Ground-state conditions on ⟨Z⟩ for the spin-1/2 XY model in a field on the trellis lattice, J = (1, 0.8, 0.6), h = 2.5

Spins 1/2 with Pauli matrices X, Y, Z sit on the infinite trellis lattice (3³.4²). Its 2D cell has two sites (A1, A2), and A1(1,0) is A1 shifted by (1,0) cells. Each cell's five bonds form three symmetry classes:
class 1, J₁ = 1: A1–A1(1,0), A2–A2(1,0) (making chains)
class 2, J₂ = 0.8: A1–A2, A1–A2(1,0) (making chains)
class 3, J₃ = 0.6: A1–A2(0,1) (making dimers)
H = Σ J (XᵢXⱼ + YᵢYⱼ) − h Σ Zᵢ counts each bond once, with h = 2.5. Bound m, the mean of ⟨Z⟩ over the sites, from both sides, for every periodic state that has the least energy per site, e.

Bounds and ranges are rounded outwards (lower ends down, upper ends up), and a tiny safety margin can shift even round values. Widths and percentages come from the printed numbers.

Let t₁, t₂, t₃ be the means of ⟨XX + YY⟩ over each class and m that of ⟨Z⟩ over the sites. Then e = t₁ + 0.8 t₂ + 0.3 t₃ − 2.5 m. Averaged over spin rotations about z, a bond has ⟨XX⟩ = ⟨YY⟩ = t/2. A ground state is stationary, ⟨[H, O]⟩ = 0 for any local O. It is also stable, ⟨P†[H, P]⟩ ≥ 0, as no local operator P can lower its energy (Bratteli–Kishimoto–Robinson). Both conditions are linear in the state, so they survive averaging over symmetries.

Call A1 site 0 and its neighbours A1(1,0), A1(−1,0), A2, A2(1,0), A2(0,1) sites 1 to 5. Then
  [H, X₀]/2i = −2.5 Y₀ − Z₀Y₁ − Z₀Y₂ − 0.8 Z₀Y₃ − 0.8 Z₀Y₄ − 0.6 Z₀Y₅
  [H, Y₀]/2i = 2.5 X₀ + Z₀X₁ + Z₀X₂ + 0.8 Z₀X₃ + 0.8 Z₀X₄ + 0.6 Z₀X₅
For P = aX₀ + ibY₀, stability reads a²(2.5 m − t₁ − 0.8 t₂ − 0.3 t₃) + 2ab(−2.5) + b²(2.5 m − t₁ − 0.8 t₂ − 0.3 t₃) ≥ 0 for all real a and b. In particular a = ±b gives 5m − 2t₁ − 1.6 t₂ − 0.6 t₃ − 5 ≥ 0 and 5m − 2t₁ − 1.6 t₂ − 0.6 t₃ + 5 ≥ 0.

Any state bounds e from above. These repeat a unit along the given cell vectors, perhaps with commuting or disjoint gates on top, so that interval arithmetic can evaluate them on the infinite lattice.
optimized unit | repeated by | e ≤
18 unentangled spins | (4,1) (1,−2) | −2.5119
two spins with 5 commuting gates exp(−iθSᶻSᶻ), one a bond, in local axes | (1,0) (0,1) | −2.5 + 10⁻⁶
one 14-site cluster | (3,−1) (1,2) | −2.5131
one 14-site cluster joined by three 4-site gates | (3,−1) (1,2) | −2.5143

The matrix ⟨P†Q⟩ over any list of operators is positive semidefinite in every state. A ground state averaged over symmetries keeps its energy, so entries can be equated under translations and 4 point operations, and many vanish or coincide by spin symmetries and time reversal. Optimizing over the remaining entries, or moments, is a semidefinite program, whose dual certificate is verified in interval arithmetic. The list is centred on A1, with 1 included, and reach is the sum of an operator's sites' distances from the centre, in bonds. This positivity uses X, Y, Z to reach 2 (48); H's own bond strings to reach 4 (56); other Pauli strings on bonds to reach 2 (56); products of spins two steps apart to reach 2 (153). Stability uses X, Y, Z to reach 2 (48); bond strings to reach 1 (45). The equations come from those short products O of two listed operators whose commutator needs no new moment. Each row minimizes and maximizes m, and also e where no trial energy is assumed.
row | constraints | moments | equations | m | width, of the possible 2 | e | seconds for m
1 | positivity, and e at most the unentangled state's | 1009 | 0 | 0.604 to 0.955 | 18% | ≥ −2.5451 | 2
2 | positivity, and e at most the best trial state's | 1009 | 0 | 0.609 to 0.946 | 17% | ≥ −2.5451 | 2
3 | positivity and stationarity, with no trial state | 1009 | 12 | −1.000 to 1.000 | 100% | −2.5450 to 2.9918 | 2
4 | row 3, and stability for P on one site | 1009 | 12 | 0.579 to 1.000 | 21% | −2.5450 to −2.4999 | 2
5 | row 3, and stability for sums of one-site operators | 1078 | 16 | 0.614 to 1.000 | 19% | −2.5450 to −2.4999 | 3
6 | row 5, with bond strings in those sums | 1342 | 60 | 0.640 to 1.000 | 18% | −2.5449 to −2.4999 | 6
7 | row 6 without stationarity | 1342 | 0 | 0.637 to 1.000 | 18% | −2.5450 to −2.4999 | 6
8 | row 6, and e at most the best trial state's | 1342 | 60 | 0.640 to 0.946 | 15% | ≥ −2.5449 | 5
9 | row 8 with longer lists | 3359 | 127 | 0.687 to 0.946 | 13% | ≥ −2.5366 | 73

Row 9 takes X, Y, Z to reach 3 (93); other Pauli strings on bonds to reach 3 (154); three-spin products to reach 2 (270) for positivity and bond strings to reach 2 (72) for stability. The trial energy alone (row 2) leaves a window of 0.337, stability and stationarity alone (row 6) leave 0.36, and together (row 8) they leave 0.306. With no wavefunction at all, the conditions prove e ≤ −2.4999, which is weaker than even the unentangled state.

The rows' certificates aren't printed. Row 9 gives the best lower bound on e, and a trial state the best upper one. So −2.5366 ≤ e ≤ −2.5143, which is 0.0024 to 0.0247 below the unentangled state's −2.5119. Diagonalizing 16 sites with periods (4,0) (1,−2) gives an uncertified −2.5250.
The result is 0.687 ≤ m ≤ 0.946, from row 9. The unentangled state has 0.907, and the best trial state has 0.881. Row 8 also bounds other symmetry-averaged means:
mean | proved range
t₁ | −0.657 to −0.099
t₂ | −0.173 to 0.011
t₃ | −0.688 to −0.109
XX on A1–A2(1,1) (2 steps apart) | 0.049 to 0.315
XX on A1–A2(−1,0) (2 steps apart) | −0.016 to 0.213
XX on A1–A2(2,1) (3 steps apart) | −0.300 to 0.014

At other fields, row 6 needs no trial state to give:
h | m | e | width of e's range, relative to its lower end
1 | −0.056 to 0.708 | −1.8083 to −1.0002 | 45%
1.5 | 0.125 to 0.823 | −1.9668 to −1.4999 | 24%
2 | 0.364 to 0.944 | −2.2104 to −1.9999 | 9.5%
3 | 0.999 to 1.000 | −3.0001 to −2.9999 | 0.0067%
3.5 | 0.999 to 1.000 | −3.5001 to −3.4999 | 0.0057%
4.5 | 0.999 to 1.000 | −4.5001 to −4.4999 | 0.0044%